The best order of 5 unequal inverse-square repellers on a ring

5 classical particles move on a circle of radius 1: 3 of kind A (charge q = 1), 1 of kind B (charge q = 2) and 1 of kind C (charge q = 9). A pair at chord distance r adds qq′/r². Find the order in the ground state, and enclose its energy E₀.

Bounds, including the cost of other orders, are rounded outwards (lower ones down, upper ones up), and the closest rival's energy down and its slack up. Percentages come from the printed bounds.

Clusters first. Each pair is best off diametrically opposite, which gives AA 3 × 0.25, AB 3 × 0.5, AC 3 × 2.25, BC 1 × 4.5. So E₀ ≥ 13.5. The sum of a triple's three such pair energies has the minimum (certified as below) AAA 1.000 (×1), AAB 1.640 (×3), AAC 5.693 (×3), ABC 8.770 (×3). Each pair lies in 3 triples, and dividing the total by 3 gives E₀ ≥ 16.43. The 5 clusters of 4, divided by 3, give 19.27.

In a fixed cyclic order a pair's angle θ stays between 0 and 2π, and with r = 2 sin(θ/2) its energy has a second derivative of at least (1/8)qq′. Under shifts δ with Σqδ = 0, the pairs' Taylor terms ½ × (1/8)qq′(δ − δ′)² add up to (7/8)Σqδ², as Σq = 14. So trial angles with net torques G (per radian) bound their whole order by E ≥ E_trial − Σ (2/7)G²/q. Take AABAC at 0, 50, 110, 170, 265 degrees. For each later particle, a row gives the distance, the pair energy and the torque on that particle, each calculated from the angles.
A₁ | 0.845, 1.4, 3.002 | 1.638, 0.745, 0.522 | 1.992, 0.252, 0.022 | 1.475, 4.139, −3.793
A₂ | 1, 2, 3.464 | 1.732, 0.333, 0.192 | 1.907, 2.474, −0.78
B₃ | 1, 2, 3.464 | 1.953, 4.721, 1.047
A₄ | 1.475, 4.139, 3.793
particle | G | slack
A₁ | 0.247 | 0.017
A₂ | 0.126 | 0.0045
B₃ | −0.525 | 0.039
A₄ | −0.115 | 0.0038
C₅ | 0.267 | 0.0023
The rows' pair energies sum to 6.536 + 4.807 + 6.721 + 4.139. The minimum for AABAC is therefore in [22.136, 22.204].

trial for AABAC | lower | upper | gap/E₀
equal spacing | −7 | 26 | 149%
equilibrium rounded to 5° | 22.136 | 22.204 | 0.31%
equilibrium rounded to 1° | 22.173 | 22.194 | 0.095%
equilibrium rounded to 0.1° | 22.19186 | 22.19198 | 0.00054%
Measured from the final upper bound, the cluster bounds leave 39%, 26% and 13%.

The closest rival, AAABC, taken at 0, 48, 96, 154, 265, has the torques −0.13, 0.246, −0.255, −0.004, 0.142, so it can't go below its energy less its slack, 22.450 − 0.042 = 22.408. Certifying all 2 orders (up to rotation and reflection) at their equilibria, in interval arithmetic, took under 0.01 s.
rank | order | spacings, each to the nearest degree | E, at least
1 | AABAC | 49, 58, 61, 97, 95 | 22.19196
2 | AAABC | 48, 47, 58, 111, 95 | 22.448
The first equilibrium's energy is at most 22.19197. So 22.19196 ≤ E₀ ≤ 22.19197, and the ground state is AABAC. Any inequivalent order costs at least 0.25 more, about 1.1% of E₀.